Consistent marginals for the spin-(½, 3/2) Heisenberg dimerized J₁–J₂ chain with rhombic anisotropy

Each cell n ∈ ℤ has spins aₙ and bₙ of lengths ½ and 3/2 (ħ = 1), and

H = Σₙ [aₙ·bₙ + 0.5 bₙ·aₙ₊₁ − 0.5 (aₙ·aₙ₊₁ + bₙ·bₙ₊₁) − [(bˣₙ)² − (bʸₙ)²]].

Bound the ground-state energy per cell, e, by requiring a cluster's density matrix to look translation invariant.

Gaps and percentages come from the printed, rounded numbers, unless stated otherwise.

On the consecutive sites a₁, b₁, a₂, b₂ (written a₁…b₂), sharing each term equally among its copies gives

K = (1/2) (a₁·b₁ + a₂·b₂ + b₁·a₂) − (1/2) [a₁·a₂ + b₁·b₂ + (bˣ₁)² − (bʸ₁)² + (bˣ₂)² − (bʸ₂)²],

whose translates add up to H. The sectors of K begin at −4.2279 for even parity of the number of steps down from all spins up and −4.160 for odd. So e ≥ −4.2279 (bounds are verified and rounded outwards). Averaged over translations, the true state has the same reduced density matrix (marginal) on a₁b₁ and a₂b₂, and minimizing ⟨K⟩ under that condition raises the bound to −4.2122. To see what matters, each row below requires one more operator to have the same mean on all its copies in the cluster. Each was picked for its gain and simplicity, from up to 13 tried at that step.

operator | copies' means in the previous optimal density matrix | e ≥ | part of the full gain so far | lost if only this row is dropped (from unrounded values)
(bˣₙ)² − (bʸₙ)² | 1.53, 1.62 | −4.2188 | 58% | 83%
aʸₙbʸₙ | −0.119, −0.133 | −4.2154 | 80% | 39%
(bᶻₙ)² | 1.155, 1.089 | −4.2122 | 100% | 21%

The multipliers of these conditions add terms that cancel between translates. Rounded, they give the certificate

K′ = 0.5 a₁·b₁ + 0.5 a₂·b₂ + 0.5 b₁·a₂ − 0.5 a₁·a₂ − 0.5 b₁·b₂ − [(bˣ₁)² − (bʸ₁)²] + 0.7 aʸ₁bʸ₁ − 0.7 aʸ₂bʸ₂ + 0.1 (bᶻ₁)² − 0.1 (bᶻ₂)².

The sectors of K′ begin at −4.21264 for even parity and −4.167 for odd. So e ≥ −4.2127. The last row's −4.2122 uses the multipliers before rounding, in a separate certificate.

On b₁…b₃, equal shares give −4.1998, and equal marginals on b₁a₂b₂ and b₂a₃b₃ give −4.1524.

operator | copies' means in the previous optimal density matrix | e ≥ | part of the full gain so far | lost if only this row is dropped (from unrounded values)
(bˣₙ)² − (bʸₙ)² | 1.66, 1.52, 1.59 | −4.1867 | 28% | 83%
aₙ·bₙ | −0.938, −1.013 | −4.1782 | 46% | 10%
(bᶻₙ)² | 0.96, 1.08, 1.01 | −4.1682 | 67% | 6%
bₙ·aₙ₊₁ | −0.90, −0.81 | −4.1595 | 85% | 7%
(bᶻₙ)³aᶻₙ₊₁ | −0.229, −0.248 | −4.1587 | 87% | 3%
aᶻₙ(bᶻₙ)³ | −0.360, −0.340 | −4.1574 | 89% | 4%
bʸₙaʸₙ₊₁ | −0.064, −0.068 | −4.1568 | 91% | 1%

Rounded, the multipliers of these conditions give

K″ = 0.9 a₂·b₂ + 0.1 a₃·b₃ − 0.18 b₁·a₂ + 0.68 b₂·a₃ − 0.5 a₂·a₃ − 0.25 b₁·b₂ − 0.25 b₂·b₃ + 0.02 [(bˣ₁)² − (bʸ₁)²] − 0.94 [(bˣ₂)² − (bʸ₂)²] − 0.08 [(bˣ₃)² − (bʸ₃)²] − 0.06 (bᶻ₁)² + 0.08 (bᶻ₂)² − 0.02 (bᶻ₃)² + 0.12 (bᶻ₁)³aᶻ₂ − 0.12 (bᶻ₂)³aᶻ₃ − 0.14 aᶻ₂(bᶻ₂)³ + 0.14 aᶻ₃(bᶻ₃)³ + 0.34 bʸ₁aʸ₂ − 0.34 bʸ₂aʸ₃.

The sectors of K″ begin at −4.1572 for even parity and −4.1572 for odd. So e ≥ −4.1572. The last row's −4.1568 uses the multipliers before rounding, and the full −4.1524 uses all the conditions, in separate certificates.

Matrix-product states of bond dimension χ give e ≤ −4.134 (χ = 2) and −4.139 (χ = 4 to 32). The best product state found has −3.974, so the correlation energy is about 0.165. The table's three lower bounds impose no condition, equal means for the terms of H, and equal marginals. The gap from the third to −4.139 is given relative to the correlation energy.

best cluster tried of each length | states | no condition | terms of H | marginals | gap | time
a₁…b₂ | 64 | −4.2279 | −4.217 | −4.2122 | 44% | 0.03 s
b₁…b₃ | 256 | −4.1998 | −4.173 | −4.1524 | 8.1% | 0.5 s
a₁…b₃ | 512 | −4.176 | −4.159 | −4.152 | 7.9% | 3 s

Hence −4.152 ≤ e ≤ −4.139. The lower bound comes from the marginals on a₁…b₃, by a separate certificate that is not printed. On a₁…b₃, operators outside H close 35% of the gap left at −4.159.

uncertified mean | optimum on 4 spins | on 6 | trial state
aₙ·bₙ | −0.991 | −0.956 | −0.947
bₙ·aₙ₊₁ | −0.876 | −0.836 | −0.828
aₙ·aₙ₊₁ | 0.247 | 0.240 | 0.238
bₙ·bₙ₊₁ | 2.156 | 2.139 | 2.134
(bˣₙ)² − (bʸₙ)² | 1.582 | 1.588 | 1.593
aʸₙbʸₙ | −0.126 | −0.108 | −0.103
(bᶻₙ)² | 1.148 | 1.051 | 1.020

The optimum has entropy under 0.01 bits on a₁…b₂ but 1.19 on a₁b₁, a drop that no translation-invariant state can have. On a₁…b₃ the drop is 1.2 bits.

With coefficient g on O = (bˣₙ)² − (bʸₙ)², equal marginals within b₁…b₃ and freshly optimized trial states with χ ≤ 16 give:

g | e ≥ | e ≤ | product state | gap | ⟨O⟩ at the optimum | in the trial state
−0.25 | −3.025 | −3.004 | −2.759 | 8.6% | 1.372 | 1.392
−0.5 | −3.382 | −3.365 | −3.156 | 8.1% | 1.480 | 1.491
−1 | −4.1524 | −4.139 | −3.974 | 8.1% | 1.588 | 1.593
−1.5 | −4.961 | −4.949 | −4.810 | 8.6% | 1.639 | 1.642
−2 | −5.7877 | −5.7778 | −5.6546 | 8.0% | 1.667 | 1.669